Quantum Max Cut on a triangular prism with all its sides capped

On 9 qubits, hᵢⱼ = (1 − SWAPᵢⱼ)/2 projects on a singlet. Bound the top eigenvalue λ of Σ hᵢⱼ over the 21 edges 1–2, 1–3, 1–4, 1–7, 1–9, 2–3, 2–5, 2–7, 2–8, 3–6, 3–8, 3–9, 4–5, 4–6, 4–7, 4–9, 5–6, 5–7, 5–8, 6–8, 6–9.

Bounds are rounded outwards (lower ones down, upper ones up). Percentages come from the printed bounds, and the share of λ that the matching achieves is rounded down.

Any state's score bounds λ from below. A maximum cut, {1,6,7,8,9} | {2,3,4,5}, misses 1–7, 1–9, 2–3, 2–5, 4–5, 6–8, 6–9, and scores 14/2 as a product state. Singlets on the matching 1–9, 2–8, 3–6, 4–5 leave 1/4 on the other edges, and score 4 + 17/4 = 8.25.

From above, a star of d edges has Σh ≤ (d+1)/2, so the positive parts of 2⟨h⟩ − 1 form a fractional matching. Its dual, yᵢ + yⱼ ≥ 1 with y = 1/2 on every vertex, gives λ ≤ (21 + 4.5)/2 = 12.75.

Squares of Hermitian operators are nonnegative, and expand by h² = h and {hᵢⱼ, hᵢₖ} = (hᵢⱼ + hᵢₖ − hⱼₖ)/2. Images are under the 12 symmetries generated by (2 3)(5 6)(7 9), (1 2)(4 5)(8 9) and (1 4)(2 5)(3 6).
  (2 − (h₁₇ + h₂₇ + h₄₇ + h₅₇))² = 4 − 1.5(h₁₇ + h₂₇ + h₄₇ + h₅₇) − 0.5(h₁₂ + h₁₄ + h₁₅ + h₂₄ + h₂₅ + h₄₅), weight 12, 3 images
  (3 − 2(h₁₂ + h₁₃ + h₂₃))² = 9 − 6(h₁₂ + h₁₃ + h₂₃), weight 3, 2 images
  (3 − 2(h₁₄ + h₁₇ + h₄₇))² = 9 − 6(h₁₄ + h₁₇ + h₄₇), weight 1, 6 images
The weighted sum is ≥ 0, with constant 3×12×4 + 2×3×9 + 6×9 = 252. Dropping non-edges, each coefficient of −h should reach 24:
  1–2, 1–3, 2–3, 4–5, 4–6, 5–6: 12×0.5 + 3×6 = 24
  1–4, 2–5, 3–6: 2×12×0.5 + 2×6 = 24
  12 edges like 1–7: 12×1.5 + 6 = 24
So λ ≤ 252/24 = 10.5.

Diagonalization certifies 9.2664 ≤ λ ≤ 9.2665. Measured from the lower end, the stars are 38% off and these squares 13%. At level k of a hierarchy, a semidefinite program finds the best sum of squares of degree-k polynomials in Paulis or swaps:
  Pauli level 1 (6 moments): λ ≤ 11.5501, 25% off
  swap level 1 (48 moments): λ ≤ 9.8324, 6.1% off
  Pauli level 2 (48 moments): λ ≤ 9.7574, 5.3% off
  swap level 1 plus products of two edges (185 moments, 0.5 s): λ ≤ 9.2695, 0.033% off

Uncertified ⟨h⟩ at swap level 1 (in brackets, one of several top eigenstates, symmetrized), for one edge of each symmetry class: 0.42 (0.44) on 1–2, 0.42 (0.50) on 1–4, 0.50 (0.43) on 1–7. The relaxation puts 12.375 on the 36 pairs within {1…9}, where a total spin ≥ 1/2 allows (9 − 1)(9 + 3)/8 = 12. That constraint alone gives 9.6416, closing 34% of the gap.

Total spin 9/2 scores 0. For each lower total spin S, the top eigenvalue, and its bound from swap level 1 with ⟨hS²⟩ = S(S+1)⟨h⟩ imposed:
  S = 7/2, irrep [8,1], dimension 9 − 1 = 8: 3.5; bound 3.614
  S = 5/2, irrep [7,2], dimension 36 − 9 = 27: x/2 ≈ 6.339, where x⁴ − 37x³ + 499x² − 2895x + 6060 = 0; bound 6.525
  S = 3/2, irrep [6,3], dimension 84 − 36 = 48: x/2 ≈ 8.354, where x³ − 37x² + 436x − 1620 = 0; bound 8.523
  S = 1/2, irrep [5,4], dimension 126 − 84 = 42: 9.266; bound 9.640
Only S = 1/2 has a bound reaching λ.

By the printed squares alone, the matching achieves 8.25/10.5 ≥ 78.5% of λ.